Temple and Schur bounds for V₄ as a cubane

All 4 sites are V⁴⁺ (s = 1/2). H = Σ J Sᵢ·Sⱼ over 6 bonds (model values, cm⁻¹):
J = 230 on 2–3
J = 200 on 1–3, 1–4, 2–4
J = 35 on 3–4
J = 30 on 1–2
Bound E(S), the lowest energy of total spin S, and find the ground state's spin.

Bounds are rounded outwards (lower ones down, upper ones up), and the terms of Schur's sum are rounded up. Errors and differences come from the printed numbers.

With S(…) summing spins, H is H₀ = 30 S₁·S₂ + 35 S₃·S₄ + 200 S(1,2)·S(3,4) plus V = 30 S₂·S₃. If S(1,2) and S(3,4) have spins a and b, H₀ has Kambe's levels ε = −85 a(a+1) − 82.5 b(b+1) + 100 S(S+1) − 48.75. Also 30 S₂·S₃ ≥ −30×(1/2)×(1/2 + 1) = −22.5.

By Weyl, a sector's nth level is at least its nth ε − 22.5; ρ is this bound for n = 2. Its first Kambe state has ⟨H⟩ = η ≥ E, where each bond of V adds J × projection factors × the dot product of the groups it joins. V's squared elements w to other states follow from 6j symbols, and only nonzero ones are listed. Temple gives E ≥ η − Σw/(ρ − η) if η < ρ. The Schur complement gives E ≥ L if L < ρ and Σ w/(ε − 22.5 − L) ≤ η − L.

S = 1, 3 multiplets: (a, b) = (1, 1) at ε = −183.75, (1, 0) at −18.75, (0, 1) at −13.75.
  η = −183.75 + 30×(1/2)×(1/2)×(−1) = −191.25, and ρ = −41.25.
  To (1, 0) at −18.75: w = 30²×1/8 = 112.5
  To (0, 1) at −13.75: w = 30²×1/8 = 112.5
  Temple: E ≥ −191.25 − 225/150 ≥ −192.75.
  Schur: L = −192.72 works, as 112.5/151.47 + 112.5/156.47 ≤ 0.743 + 0.719 = 1.462 ≤ 1.47.

S = 0, 2 multiplets: (a, b) = (1, 1) at ε = −383.75, (0, 0) at −48.75.
  η = −383.75 + 30×(1/2)×(1/2)×(−2) = −398.75, and ρ = −71.25.
  To (0, 0) at −48.75: w = 30²×3/16 = 168.75
  Temple: E ≥ −398.75 − 168.75/327.5 ≥ −399.27.
  Schur: L = −399.27 works, as 168.75/328.02 ≤ 0.515 ≤ 0.52.

Diagonalization certifies −192.583 ≤ E(1) ≤ −192.582. Errors from that upper end, relative to η − E ≈ −191.25 + 192.582 = 1.332, with Schur and Ritz keeping the lowest Kambe states exactly:
  Weyl: ≥ −206.25 (1026%)
  Temple: ≥ −192.75 (13%)
  1 state: ≥ −192.72 (10%), ≤ −191.25 (100%)
  2 states: ≥ −192.681 (7.4%), ≤ −191.89 (52%)

For other spins Weyl gives E(2) ≥ 193.75 from (1, 1). So S = 0 is lowest, by between −192.583 + 398.75 = 206.167 and −192.582 + 399.27 = 206.688 cm⁻¹.